Three spin-½ fermions in a double well, in one dimension

Three spin-½ fermions (ħ = m = 1) move in the continuum on the whole line, in the potential v(x) = −6/cosh²(x + 1.5) − 6/cosh²(x − 1.5). They have the softened dipolar repulsion w(r) = 0.5/(r² + 1)^(3/2). E is the lowest doublet, and E′ the lowest quartet.

Bounds, including those on v, orbital energies and Onsager's cost, are rounded outwards (lower ones down, upper ones up). Gaps and the percentage recovered come from the printed numbers.

Cutting the line at ±6 with Neumann conditions can only lower E, and v ≥ −0.003 outside. With one, two or three particles out there, their repulsion dropped and the rest bounded as below, the energy is at least −9.168 − 0.003 = −9.171, −4.614 − 2 × 0.003 = −4.620 or −3 × 0.003 = −0.009. So a lower bound for |x| < 6 holds on the whole line, up to −9.171.

Inside the cuts, orbitals 1 to 5 have energies of at least −4.614, −4.570, −2.424, −1.950, −0.812. Dropping w gives E ≥ −2 × 4.614 − 4.570 = −13.798.

Onsager: w is positive definite, so the three particles with countercharges 1.2 and 1.2 at −1.5 and 1.5 have energy ≥ 0, self-terms included. In place of their repulsion, v gains 1.2w(|x + 1.5|) + 1.2w(|x − 1.5|), at a cost of ½(3 + 1.2² + 1.2²)w(0) + 1.44w(3) ≤ 1.493. The new levels inside the cuts give E ≥ −2 × 4.112 − 4.057 − 1.493 = −13.774, recovering 6% of w's effect (about 0.397).

A preliminary trial state gives E ≤ −13.4. Bazley's inequality w ≥ P[P(w + c)⁻¹P]⁻¹P − c holds for any projection P and shift c > 0. If P keeps the orbital products with energy under the cutoff −13.4 + 3c, all others stay at or above −13.4, and a finite matrix gives the bound. Projected singly, the pairs in the orbitals (1,1,2), even or odd under exchange, would trade means for harmonic means:
pair | number | ⟨w⟩ | 1/⟨1/(w + 0.5)⟩ − 0.5
(1,1) even | 1 | 0.188 | 0.142
(1,2) odd | 1.5 | 0.190 − 0.168 ≈ 0.022 | 0.021
(1,2) even | 0.5 | 0.190 + 0.168 ≈ 0.358 | 0.336
First order is about −13.798 + 0.188 + 1.5 × 0.022 + 0.5 × 0.358 ≈ −13.398. The cutoff −11.9 keeps two doublets and gives −13.420. The best trial state's main configurations in the first eight orbitals have these uncertified weights.
orbitals | energy | in that matrix's lowest state | in the best trial state
(1,1,2) | −2 × 4.614 − 4.570 = −13.798 | 1.0000 | 0.9992
(1,2,5) | −4.614 − 4.570 − 0.812 = −9.996 | left out | 0.0003
all others | – | under 0.0005 | 0.0005

Rayleigh–Ritz with walls at ±6 gives upper bounds, and gaps are relative to w's effect, 0.397.
c | cutoff | Neumann states | lower | upper | gap | time
0.5 | −11.9 | 2 | −13.420 | −13.397 | 5.8% | 40 ms
1 | −10.4 | 10 | −13.410 | −13.398 | 3.0% | 40 ms
2 | −7.4 | 50 | −13.4026 | −13.4004 | 0.55% | 50 ms
3 | −4.4 | 159 | −13.40142 | −13.40076 | 0.17% | 70 ms
7 | 7.6 | 1548 | −13.400951 | −13.400927 | 0.0060% | 1.7 s
At the fixed cutoff −4.4, c = 0.15 gives −13.40694, c = 1.5 gives −13.40199, c = 3 gives −13.40142 and c = 3.3 gives only the omitted states' −4.4 − 3 × 3.3 = −14.3. Altogether −13.400951 ≤ E ≤ −13.400927.

The same method encloses the other state.
state | bound without w (inside the cuts) | main orbitals and weight | lower | upper | minus E
lowest quartet | −11.608 | (1,2,3), over 99% | −11.368172 | −11.368148 | [2.032755, 2.032803]

Other repulsions give:
w | E | E′ − E
0.05/(r² + 1)^(3/2) | [−13.75726, −13.75725] | [2.17441, 2.17444]
0.125/(r² + 1)^(3/2) | [−13.69750, −13.69748] | [2.15072, 2.15075]
0.25/(r² + 1)^(3/2) | [−13.59824, −13.59820] | [2.11128, 2.11136]
0.75/(r² + 1)^(3/2) | [−13.2063, −13.2050] | [1.95413, 1.95562]